Temple's bound by hand for the lowest S level of charges −1, −1, +2 with masses 8, 1, 72

Particles 1, 2 and 3 have charges −1, −1, +2 and masses 8, 1, 72, and move in continuous space. With ħ = 1,
H = p₁²/16 + p₂²/2 + p₃²/144 − 2/r₁ − 2/r₂ + 1/r₁₂,
where r₁ and r₂ are measured from particle 3 and p₃ = −p₁ − p₂.
The S sector has L = 0 and even parity. Its continuum starts at E∞ = −14.4, the 1s energy of the pair (1, 3), whose reduced mass is 7.2. Enclose its lowest level E₁ with a single exponential, relative to the binding energy B = E∞ − E₁.

Bounds are rounded outwards (lower ones down, upper ones up). Gaps and the final percentages come from the printed numbers.

Removing the recoil. Particle 3's kinetic energy and a share of particle 1's attraction form a hydrogenic problem, so p₃²/144 − 0.2/r₁ ≥ −72 × 0.2²/2. That leaves an atom with a fixed centre:
H ≥ H′ = p₁²/16 + p₂²/2 − 1.8/r₁ − 2/r₂ + 1/r₁₂ − 1.44

The next level. Removing the positive term 1/r₁₂ lowers the first levels to −16.4 (1s1s), −14.9 (1s2s), −14.6222… (1s3s) and −14.525 (1s4s). On 1s1s, 1s2s and 1s3s, r₁₂ has the matrix D ≈ [0.75944, −0.27740, −0.12078; −0.27740, 3.0024, −0.92487; −0.12078, −0.92487, 6.7511], and by Cauchy–Schwarz 1/r₁₂ is at least the operator that is D⁻¹ on them and 0 elsewhere (Bazley's projection). Adding D⁻¹ to their energies gives [−15.0249, 0.1406, 0.0439; 0.1406, −14.5379, 0.0521; 0.0439, 0.0521, −14.4662], with eigenvalues −15.0640, −14.5466 and −14.4184. 1s4s and the higher states stay put, so, rounding down, E₂ ≥ −14.547. With no level in between, (H − E₁)(H + 14.547) ≥ 0, which is Temple's E₁ ≥ ⟨H⟩ − σ²/(−14.547 − ⟨H⟩) for a state with ⟨H⟩ < −14.547 and variance σ².

An uncorrelated function. Take φ = exp(−14.4r₁ − 0.3r₂), with θᵢ the angle at particle i:
Hφ/φ ≈ −14.44563 − 407/(240r₂) + 1/r₁₂ − 0.06 cos θ₃.
Here ⟨1/r₂⟩ = 0.3, ⟨1/r₁₂⟩ ≈ 0.29975 and ⟨cos θ₃⟩ = 0, so ⟨H⟩ ≈ −14.44563 − 0.50875 + 0.29975 = −14.65463, which rounds up to −14.6546. Also ⟨1/r₁₂²⟩ ≈ 0.17902, ⟨1/r₂²⟩ = 0.18, ⟨1/(r₂r₁₂)⟩ = 10476/60025, ⟨cos² θ₃⟩ = 1/3 and ⟨cos θ₃/r₁₂⟩ = 3456/588245. The covariances of 1/r₂, 1/r₁₂ and cos θ₃ are
[0.090000, 0.084602, 0; 0.084602, 0.089170, 0.0058751; 0, 0.0058751, 0.33333].
Weighted by the coefficients in Hφ/φ, the diagonal gives 0.25883 + 0.08917 + 0.00120 and the cross terms −0.28765, so σ² ≈ 0.06155. Subtracting 0.06155/0.1076 gives −15.227 ≤ E₁ ≤ −14.6546.

For scale, a separate calculation with 111 Hylleraas terms gives −14.90373 ≤ E₁ ≤ −14.90360, whose upper end gives B ≈ 0.504. These are several choices of exp(−αr₁ − βr₂ + γr₁₂), some tuned on a coarse grid:
choice | α, β, γ | E₁ ≤ | σ² | E₁ ≥ | gap/B
hydrogenic | 14.4, 1.9726…, 0 | −14.453 | 3.23 | none, as ⟨H⟩ > −14.547 | –
tuned for ⟨H⟩ at γ = 0 | 14.4, 1, 0 | −14.901 | 0.2916 | −15.725 | 1.6
tuned for Temple at γ = 0 | 14.4, 0.3, 0 | −14.6546 | 0.06155 | −15.227 | 1.1
tuned for ⟨H⟩ | 14.4, 1, 0 | −14.901 | 0.2916 | −15.725 | 1.6
tuned for Temple | 14.4, 0.3, 0 | −14.6546 | 0.06155 | −15.227 | 1.1
exact cusps | 14.4, 1.9726…, 8/9 | −14.839 | 1.297 | −19.29 | 8.8

One more term, ψ = (1 + t f) exp(−14.4r₁ − 0.3r₂), with t chosen for the lower bound:
f | t | E₁ ≤ | σ² | E₁ ≥ | gap/B
r₁₂² | −0.002 | −14.6684 | 0.0663 | −15.215 | 1.1
The table leaves out f = r₁₂, r₁r₂ cos θ₃, (r₁ − r₂)², r₁r₂, r₁, r₂, r₂² and (r₁₂ − r₂), each of which removes under 3% of the lower bound's error. For f = r₁₂², in Lehmann's form, E₁ ≥ −14.547 + ‖(H + 14.547)ψ‖²/⟨ψ|H + 14.547|ψ⟩ ≈ −14.547 − (0.07314 + 1.384t + 202.0t²)/(0.1076 + 0.1672t − 165.6t²), which at t = −0.002 is at least −15.215.

Measured from −14.90360, that function's upper bound is 47% of B higher and its lower bound 62% lower, against 300% without repulsion. Bazley's small matrix itself gives E₁ ≥ −15.064, which is 32% lower, and so beats every Temple bound from these one- and two-term functions.